Testing a bound from the variance for a linear rotor in an axial field

(a) A linear rotor has H = L² + V with V = −4 cos θ − 4 cos²θ, in units of its rotational constant. E₀ is its lowest energy with L_z = 2. Writing ψ = f(θ) sin²θ e^(2iϕ) turns H into −∇² + V on f, where ∇²f = f″ + 5f′ cot θ, with weight sin⁵θ, and V gains the constant 6. With c = cos θ ∈ [−1, 1] and the constant 6 included, V = −4c² − 4c + 6. The state f = 1 − c/4 has mean energy η and variance σ². Let C = η − σ²/6, which is Temple's formula with the free problem's first spacing. Prove or refute the claim E₀ ≥ C.
(b) As in (a), with V = −4 cos θ − 6 cos²θ (which becomes −6c² − 4c + 6).

Bounds are rounded outwards (lower ones down, upper ones up), energy variances are rounded up, and in the proof C is rounded towards E₀. Gaps and percentages come from the rounded numbers as printed.

(a) For f = 1 − c/4, (H − 6)f = c³ − 3c² − 11c/2. Averaging over the normalized measure, ⟨cⁿ⁺²⟩/⟨cⁿ⟩ = (n + 1)/(n + 7) and odd moments vanish, so ⟨c²⟩ = 1/7, ⟨c⁴⟩ = 1/21 and ⟨c⁶⟩ = 5/231. Then
  ‖f‖² = ⟨c²/16 − c/2 + 1⟩ = 1/112 + 1 = 113/112
  (f, (H − 6)f) = ⟨−c⁴/4 + 7c³/4 − 13c²/8 − 11c/2⟩ = −1/84 − 13/56 = −41/168
  ‖(H − 6)f‖² = ⟨c⁶ − 6c⁵ − 2c⁴ + 33c³ + 121c²/4⟩ = 5/231 − 2/21 + 121/28 = 3925/924
so η = 6 + (−41/168)/(113/112) = 1952/339 and σ² = (3925/924)/(113/112) − (82/339)² < 4.16. Exactly, σ² = 5248336/1264131, so C = 1952/339 − (5248336/1264131)/6 > 5.066. Temple's inequality would need a proof that the rest of the spectrum in this sector lies above 1952/339 + 6 = 3986/339.

Take f = 1 + 2c/3, so that f′ = −(2/3) sin θ. Averaging over the normalized measure, ⟨cⁿ⁺²⟩/⟨cⁿ⟩ = (n + 1)/(n + 7) and odd moments vanish, so ⟨c²⟩ = 1/7 and ⟨c⁴⟩ = 1/21. Then
  norm = ⟨4c²/9 + 4c/3 + 1⟩ = 4/63 + 1 = 67/63
  kinetic = ⟨−4c²/9 + 4/9⟩ = −4/63 + 4/9 = 8/21
  potential = ⟨−16c⁴/9 − 64c³/9 − 20c²/3 + 4c + 6⟩ = −16/189 − 20/21 + 6 = 134/27
and E₀ ≤ (8/21 + 134/27)/(67/63) = 1010/201 < 5.025. That is less than C, so the claim is false.

A valid lower bound. For real W(θ), integrating ‖f′ + Wf‖² by parts gives H = A†A + U, with A = d/dθ + W and U = V + div W − W², where div W = W′ + 5W cot θ. As A†A ≥ 0, E₀ ≥ inf U, and a number lies under U if the difference can be written with no negative term. With W = (bc + a) sin θ, U = b²c⁴ + 2abc³ + (a² − b² + 7b − 4)c² + (−2ab + 6a − 4)c − a² − b + 6, and inf U is largest near a = 0.732 and b = 0.537. For W = (11c/20 + 29/40) sin θ,
  div W = 77c²/20 + 87c/20 − 11/20 and W² = −121c⁴/400 − 319c³/400 − 357c²/1600 + 319c/400 + 841/1600
  U = 121c⁴/400 + 319c³/400 + 117c²/1600 − 179c/400 + 7879/1600
  U − 481/100 = (c − 3/8)²[(c + 1)(121c/400 + 231/320) + 1871/25600] + (1/256)(c + 239/400)² + 761/640000 ≥ 0
so E₀ ≥ 481/100 = 4.81.

So 4.810 ≤ E₀ ≤ 5.025, a gap of 1.7% of the height above the bottom of the well (12.9). Numerically (uncertified) E₀ ≈ 4.9264. On the same scale the lower bound misses it by 0.90%, and the upper by 0.76%. C ≈ 5.0662 lies above the numerical E₀ by 1.1% of that scale. The next level in this sector is near 10.7, against η ≈ 5.76.

(b) For f = 1 − c/4, (H − 5)f = 3c³/2 − 5c² − 23c/4 + 1. Averaging over the normalized measure, ⟨cⁿ⁺²⟩/⟨cⁿ⟩ = (n + 1)/(n + 7) and odd moments vanish, so ⟨c²⟩ = 1/7, ⟨c⁴⟩ = 1/21 and ⟨c⁶⟩ = 5/231. Then
  ‖f‖² = ⟨c²/16 − c/2 + 1⟩ = 1/112 + 1 = 113/112
  (f, (H − 5)f) = ⟨−3c⁴/8 + 11c³/4 − 57c²/16 − 6c + 1⟩ = −1/56 − 57/112 + 1 = 53/112
  ‖(H − 5)f‖² = ⟨9c⁶/4 − 15c⁵ + 31c⁴/4 + 121c³/2 + 369c²/16 − 23c/2 + 1⟩ = 15/308 + 31/84 + 369/112 + 1 = 17417/3696
so η = 5 + (53/112)/(113/112) = 618/113 and σ² = (17417/3696)/(113/112) − (53/113)² < 4.46. Exactly, σ² = 1875424/421377, so C = 618/113 − (1875424/421377)/6 > 4.727. Temple's inequality would need a proof that the rest of the spectrum in this sector lies above 618/113 + 6 = 1296/113.

Take f = 1 + 2c/3, so that f′ = −(2/3) sin θ. Averaging over the normalized measure, ⟨cⁿ⁺²⟩/⟨cⁿ⟩ = (n + 1)/(n + 7) and odd moments vanish, so ⟨c²⟩ = 1/7 and ⟨c⁴⟩ = 1/21. Then
  norm = ⟨4c²/9 + 4c/3 + 1⟩ = 4/63 + 1 = 67/63
  kinetic = ⟨−4c²/9 + 4/9⟩ = −4/63 + 4/9 = 8/21
  potential = ⟨−8c⁴/3 − 88c³/9 − 26c²/3 + 4c + 6⟩ = −8/63 − 26/21 + 6 = 292/63
and E₀ ≤ (8/21 + 292/63)/(67/63) = 316/67 < 4.717. That is less than C, so the claim is false.

A valid lower bound. With W = (bc + a) sin θ, U = b²c⁴ + 2abc³ + (a² − b² + 7b − 6)c² + (−2ab + 6a − 4)c − a² − b + 6, and inf U is largest near a = 0.776 and b = 0.837. For W = (5c/6 + 3/4) sin θ,
  div W = 35c²/6 + 9c/2 − 5/6 and W² = −25c⁴/36 − 5c³/4 + 19c²/144 + 5c/4 + 9/16
  U = 25c⁴/36 + 5c³/4 − 43c²/144 − 3c/4 + 221/48
  U − 217/50 = (c − 9/20)²[(c + 1)(25c/36 + 85/72) + 13/192] + (35/3072 − c/160) ≥ 0
so E₀ ≥ 217/50 = 4.34.

So 4.340 ≤ E₀ ≤ 4.717, a gap of 2.6% of the height above the bottom of the well (14.5). Numerically (uncertified) E₀ ≈ 4.5338. On the same scale the lower bound misses it by 1.3%, and the upper by 1.3%. C ≈ 4.7272 lies above the numerical E₀ by 1.3% of that scale. The next level in this sector is near 10.0, against η ≈ 5.47.